Extinction rate of a population with splitting and gap filling

Each site of an infinite chain is empty (0) or holds a particle (1). Strings of adjacent sites change as follows:
1 → 0 at rate 1
010 → 101 at rate 0.75
101 → 111 at rate 0.5
Bound the gap α above the empty state: the supremum of the rates at which the mean particle number decays exponentially from every finite start.

Bounds are rounded outwards (lower ones down, upper ones up). The percentage width comes from the printed bounds.

Let [w] count the occurrences of a pattern w, with * for any site, and let a prime denote the expected rate of change. Empty sites can be eliminated, as in [10] = [1] − [11]. Then
[1]′ = −0.25[1] − 1.5[11] + 0.5[1*1] + 0.25[111]
[11]′ = −2[11] + 2.5[1*1] − 2.5[111] − 0.75[1*11] − 0.75[11*1] + 1.5[1111]
[1*1]′ = 0.75[1] − 1.5[11] − 3.5[1*1] + 2.25[111] + 1.5[1**1] + 0.5[1*11] + 0.5[11*1] − 2.5[1111] − 0.75[1**11] + 0.75[1*111] − 0.75[11**1] + 0.75[111*1]
[111]′ = 0.5[1*1] − 3.5[111] + 1.25[1*11] + 1.25[11*1] − 2.5[1111] − 1.5[11*11] + 1.5[11111]

Lower bounds. These equations need not close. It is enough to find a combination F, at least a multiple of the particle number, with F′ ≤ −γF in every finite configuration; then α ≥ γ.
- F = [1] has F′ = −0.25[1] − 1.5[11] + 0.5[1*1] + 0.25[111]. On the configurations 1, 11, 101, 111, 1001, 1011, 1101, 1111, −F′/F is 0.25, 1.00, 0, 1.00, 0.25, 0.58, 0.58, 1.00. In general −F′ + 0.25F = 1.25[11] + 0.5[001] + 0.75[011] ≥ 0, which does not show decay.
- F = 3[1] − [11] = 2[1] + [01] has F′ = −0.75[1] − 2.5[11] − [1*1] + 3.25[111] + 0.75[1*11] + 0.75[11*1] − 1.5[1111]. On the configurations 1, 11, 101, 111, 1001, 1011, 1101, 1111, −F′/F is 0.25, 0.80, 0.42, 0.71, 0.25, 0.63, 0.63, 0.67. In general −F′ − 0.25F = 0.5[11] + 1.5[011] + 0.25[101] + 0.75[0011] + 0.75[0101] ≥ 0, so α ≥ 0.25.
- F = 10[1] − 5[11] − 2[1*1] + 2[111] = 5[1] + 3[01] + 2[001] has F′ = −4[1] − 2[11] + 0.5[1*1] + 3.5[111] − 3[1**1] + 5.25[1*11] + 5.25[11*1] − 7.5[1111] + 1.5[1**11] − 1.5[1*111] + 1.5[11**1] − 3[11*11] − 1.5[111*1] + 3[11111]. On the configurations 1, 11, 101, 111, 1001, 1011, 1101, 1111, −F′/F is 0.40, 0.67, 0.42, 0.60, 0.55, 0.49, 0.49, 0.56. In general −F′ − 0.38F = 0.03[1] + 0.17[001] + 0.07[111] + 0.75[0011] + 0.43[0101] + 1.5[1001] + 1.82[1100] + 1.5[00011] + 1.5[01001] ≥ 0, so α ≥ 0.38.

Upper bounds. Ending the process once its particles span more than 3 sites only speeds the decay. The shapes 1, 11, 101, 111 then have the generator G = [[−1.75,0,0.75,0], [2,−2,0,0], [2,0,−4,0.5], [0,2,1,−3]]. The vector f = (21, 40, 22, 50) has −Gf = (20.25, 38, 21, 48) ≤ 0.965f, so α ≤ 0.965. Widths 2, 4, 6, 9, 12 with f optimized give 1.75, 0.658, 0.520, 0.4853, 0.48011 (the last in 4 s).

An F with F′ ≥ −γF likewise gives α ≤ γ. Linear programs over the patterns up to each length, verified in integers, give:
length | α ≥ | α ≤ | seconds
1 | fails (≈ −0.25) | 1.00 | 0.2
2 | 0.250 | 0.750 | 0.2
3 | 0.400 | 0.627 | 0.2
4 | 0.439 | 0.546 | 0.2
5 | 0.4719 | 0.511 | 0.4
6 | 0.4778 | 0.494 | 0.7
8 | 0.47912 | 0.4829 | 11

So 0.47912 ≤ α ≤ 0.48011, a width of 0.21% of the upper bound. Of the lengths tried, 2 is the first to prove exponential extinction.